Bounds without integrals for a Coulomb-plus-quadratic potential in three dimensions

(a) A particle in three dimensions has H = −∇² + V with V = r²/4 − 1/r (ħ²/2m = 1). E₀ is its lowest energy. Enclose E₀ between the extremes of local energies.
(b) As in (a), with V = r²/4 − 2/r.
(c) As in (a), with V = r²/4 − 4/r.

Bounds are rounded outwards (lower ones down, upper ones up). Gaps and percentages come from the rounded numbers as printed.

(a) The ground state has no node, so work among radial states. Here ∇²ψ = ψ″ + 2ψ′/r, with weight r².

The positive function φ = exp(−∫W dr) has the local energy U = Hφ/φ = V + div W − W², where div W = W′ + 2W/r. Barta's inequality gives E₀ ≥ inf U. If φ has finite energy, its energy is an average of U, so E₀ ≤ sup U too.

With W = a, U = r²/4 − a² + (2a − 1)/r, and inf U is largest near a = 0.874. For W = 1,
  div W = 2/r and W² = 1
  U = r²/4 − 1 + 1/r
  r(U − 1/6) = r³/4 − 7r/6 + 1 = (r − 5/4)²(r/4 + 5/8) + r/192 + 3/128 ≥ 0
so E₀ ≥ 1/6 > 0.166.

With W = br + a, U = (1/4 − b²)r² − 2abr + 3b − a² + (2a − 1)/r, and inf U is largest near a = 0.500 and b = 0.358. For W = 3r/8 + 1/2,
  div W = 9/8 + 1/r and W² = 9r²/64 + 3r/8 + 1/4
  U = 7r²/64 − 3r/8 + 7/8
  U − 31/56 = 7r²/64 − 3r/8 + 9/28 = (7/64)(r − 12/7)² ≥ 0
so E₀ ≥ 31/56 > 0.553.

The same form can make sup U small instead. For W = r/2 + 1/4,
  div W = 3/2 + 1/(2r) and W² = r²/4 + r/4 + 1/16
  U = −r/4 + 23/16 − 1/(2r)
  r(59/80 − U) = r²/4 − 7r/10 + 1/2 = (1/4)(r − 7/5)² + 1/100 ≥ 0
so E₀ ≤ 59/80 < 0.738. Here φ = e^(−r²/4 − r/4) decays.

So 0.553 ≤ E₀ ≤ 0.738, a gap of 18% of the kinetic energy (1.05). Numerically (uncertified) E₀ ≈ 0.6119. On the same scale the lower bounds 0.166 and 0.553 miss it by 42% and 5.6%, and the upper by 12%.

(b) With W = a, U = r²/4 − a² + (2a − 2)/r, and inf U is largest near a = 1.16. For W = 5/4,
  div W = 5/(2r) and W² = 25/16
  U = r²/4 − 25/16 + 1/(2r)
  r(U + 13/16) = r³/4 − 3r/4 + 1/2 = (r − 1)²(r/4 + 1/2) ≥ 0
so E₀ ≥ −13/16 > −0.82.

With W = br + a, U = (1/4 − b²)r² − 2abr + 3b − a² + (2a − 2)/r, and inf U is largest near a = 1.00 and b = 0.231. For W = r/4 + 1,
  div W = 3/4 + 2/r and W² = r²/16 + r/2 + 1
  U = 3r²/16 − r/2 − 1/4
  U + 7/12 = 3r²/16 − r/2 + 1/3 = (3/16)(r − 4/3)² ≥ 0
so E₀ ≥ −7/12 > −0.59.

The same form can make sup U small instead. For W = r/2 + 3/4,
  div W = 3/2 + 3/(2r) and W² = r²/4 + 3r/4 + 9/16
  U = −3r/4 + 15/16 − 1/(2r)
  r(−1/4 − U) = 3r²/4 − 19r/16 + 1/2 = (3/4)(r − 19/24)² + 23/768 ≥ 0
so E₀ ≤ −1/4 = −0.25. Here φ = e^(−r²/4 − 3r/4) decays.

So −0.59 ≤ E₀ ≤ −0.25, a gap of 20% of the kinetic energy (1.66). Numerically (uncertified) E₀ ≈ −0.514. On the same scale the lower bounds −0.82 and −0.59 miss it by 18% and 4.6%, and the upper by 16%.

(c) With W = a, U = r²/4 − a² + (2a − 4)/r, and inf U is largest near a = 2.03. For W = 33/16,
  div W = 33/(8r) and W² = 1089/256
  U = r²/4 − 1089/256 + 1/(8r)
  r(U + 507/128) = r³/4 − 75r/256 + 1/8 = (r − 5/8)²(r/4 + 5/16) + 3/1024 ≥ 0
so E₀ ≥ −507/128 > −3.961.

With W = br + a, U = (1/4 − b²)r² − 2abr + 3b − a² + (2a − 4)/r, and inf U is largest near a = 2.00 and b = 0.0880. For W = r/12 + 2,
  div W = 1/4 + 4/r and W² = r²/144 + r/3 + 4
  U = 35r²/144 − r/3 − 15/4
  U + 541/140 = 35r²/144 − r/3 + 4/35 = (35/144)(r − 24/35)² ≥ 0
so E₀ ≥ −541/140 > −3.865.

The same form can make sup U small instead. For W = r/2 + 7/4,
  div W = 3/2 + 7/(2r) and W² = r²/4 + 7r/4 + 49/16
  U = −7r/4 − 25/16 − 1/(2r)
  r(−17/5 − U) = 7r²/4 − 147r/80 + 1/2 = (7/4)(r − 21/40)² + 113/6400 ≥ 0
so E₀ ≤ −17/5 = −3.4. Here φ = e^(−r²/4 − 7r/4) decays.

So −3.865 ≤ E₀ ≤ −3.400, a gap of 11% of the kinetic energy (4.32). Numerically (uncertified) E₀ ≈ −3.8248. On the same scale the lower bounds −3.961 and −3.865 miss it by 3.2% and 0.93%, and the upper by 9.8%.